Lower bounds from smaller clusters, for charges (+4, −2, +1, −3) of masses (10, 5, 1, 1) in a plane

Four point charges move in a continuous plane, with H = Σ pᵢ²/2mᵢ + Σᵢ<ⱼ qᵢqⱼ/rᵢⱼ and ħ = 1. Particles 1 to 4 have charges +4, −2, +1, −3 and masses 10, 5, 1, 1. E is the bottom of the spectrum, at zero total momentum. Labels such as 12 name groups of particles. Bound E by splitting H.

Bounds are rounded outwards (lower ones down, upper ones up). Gaps, and percentages of them, come from the printed numbers.

If H is split into pieces, E is at least the sum of their ground energies. An attraction −g/r with kinetic energy νk²/2, where the momentum k is conjugate to the separation, has the ground energy −2g²/ν. An isolated pair has ν = 1/mᵢ + 1/mⱼ:
attracting pairs | g | ν | energy alone
12 | 8 | 0.3 | −426.7
14 | 12 | 1.1 | −261.8
23 | 2 | 1.2 | −20/3
34 | 3 | 2 | −9

Drop the repulsions (13, 24) and divide each particle's kinetic energy equally among its attractions. Rounded down, the pairs get ν₁₂ = 0.15; ν₁₄ = 0.55; ν₂₃ = 0.6; ν₃₄ = 1, so E ≥ −2[64/0.15 + 144/0.55 + 4/0.6 + 9/1] ≥ −1408.4. Better, particle 1 gives all to 12; 2 gives all to 12; 3 gives 0.4 to 23 and 0.6 to 34; 4 gives all to 14. Then ν₁₂ = 0.3; ν₁₄ = 1; ν₂₃ = 0.4; ν₃₄ = 0.6, and E ≥ −2[64/0.3 + 144/1 + 4/0.4 + 9/0.6] ≥ −764.7.

At zero total momentum p₁ can be eliminated, and any combination Σcₙpₙ with cⱼ − cᵢ = 1 (and c₁ = 0) is conjugate to the separation of i and j. A semidefinite program picks
k₁₂ = p₂ + 0.337p₃ + 0.207p₄, ν₁₂ = 0.298
k₁₄ = 0.036p₂ + 0.136p₃ + p₄, ν₁₄ = 1.076
k₂₃ = −0.016p₂ + 0.984p₃ + 0.014p₄, ν₂₃ = 0.474
k₃₄ = −0.003p₂ − 0.887p₃ + 0.113p₄, ν₃₄ = 0.744
To three decimals, Σνk² is 0.3p₂² + 1.098p₃² + 1.098p₄² + 0.2p₂·p₃ + 0.2p₂·p₄ + 0.198p₃·p₄, and twice the kinetic energy is 0.3p₂² + 1.1p₃² + 1.1p₄² + 0.2p₂·p₃ + 0.2p₂·p₄ + 0.2p₃·p₄. Unrounded, the latter minus the former is positive semidefinite. So E ≥ −2[64/0.298 + 144/1.076 + 4/0.474 + 9/0.744] ≥ −738.3.

A triple can also keep part of a repulsion. Each takes a positive part of the kinetic form, which fixes its three ν (rounded here, with their shares of the isolated values; the rest of each is spent in triples that lack that pair). Its energy is at least inf (hφ)/φ for its Hamiltonian h and any φ > 0 (Barta). Here log φ is a polynomial of 255 terms in compactified distances, and Bernstein expansions verify the infimum. With optimized shares:
124: potential −7.44/r₁₂ − 11.16/r₁₄ + 6/r₂₄, with ν₁₂ = 0.2784 (93%), ν₁₄ = 0.9869 (90%), ν₂₄ = 1.0672 (89%). Its pair 12 alone would have −397.7, and the triple is above −473.09.
123: potential −0.56/r₁₂ − 2/r₂₃ + 1.88/r₁₃, with ν₁₂ = 0.02155 (7.2%), ν₂₃ = 0.27274 (23%), ν₁₃ = 0.20256 (18%). Its pair 23 alone would have −29.33, and the triple is above −29.86.
134: potential −0.84/r₁₄ − 3/r₃₄ + 2.12/r₁₃, with ν₁₄ = 0.1131 (10%), ν₃₄ = 1.2148 (61%), ν₁₃ = 0.7969 (72%). Its pair 34 alone would have −14.82, and the triple is above −15.01.
No attraction goes to 234. So E ≥ −473.09 − 29.86 − 15.01 ≥ −518.0.

From above, 200 correlated Gaussians give E ≤ −513.2, in ball arithmetic. Relative to that energy:
pieces | E ≥ | gap | seconds
pairs, equal shares | −1408.4 | 174% | –
pairs, tuned shares | −764.7 | 49% | –
pairs, mixed momenta | −738.3 | 44% | 0.03
triples | −518.0 | 0.94% | 55
Thus −518.0 ≤ E ≤ −513.2, from the row for triples. Triples close 98% of the gap that pairs leave.

The rest is uncertified. The triples' own trial energies add up to −514.1, so up to about 81% of their gap comes from bounding them, and the rest from the splitting. With the repulsions dropped, the best triples would give about −732. In the Gaussian state the repulsion is 13.9 (13) and 138 (24), or 67% of the pairs' gap of 225.1. Each triple's mean in that state exceeds its bound. The last column is the loss, relative to |E|, of the best splitting without that triple and its copies.
triple | mean | excess, over all copies | loss without it
124 | −470.24 | 2.85 | 35%
123 | −29.03 | 0.83 | 1.2%
134 | −13.98 | 1.03 | 2.5%

The relaxations' optimal ⟨1/r⟩, beside the Gaussian state's:
pairs | coupling | pairs' optimum | triples' optimum | Gaussians
12 | −8 | 107 | 100 | 103
13 | +4 | dropped | 3.8 | 3.47
14 | −12 | 44.6 | 28 | 28.2
23 | −2 | 16.9 | 4.1 | 3.49
24 | +6 | dropped | 23 | 23.0
34 | −3 | 16.1 | 4.6 | 3.63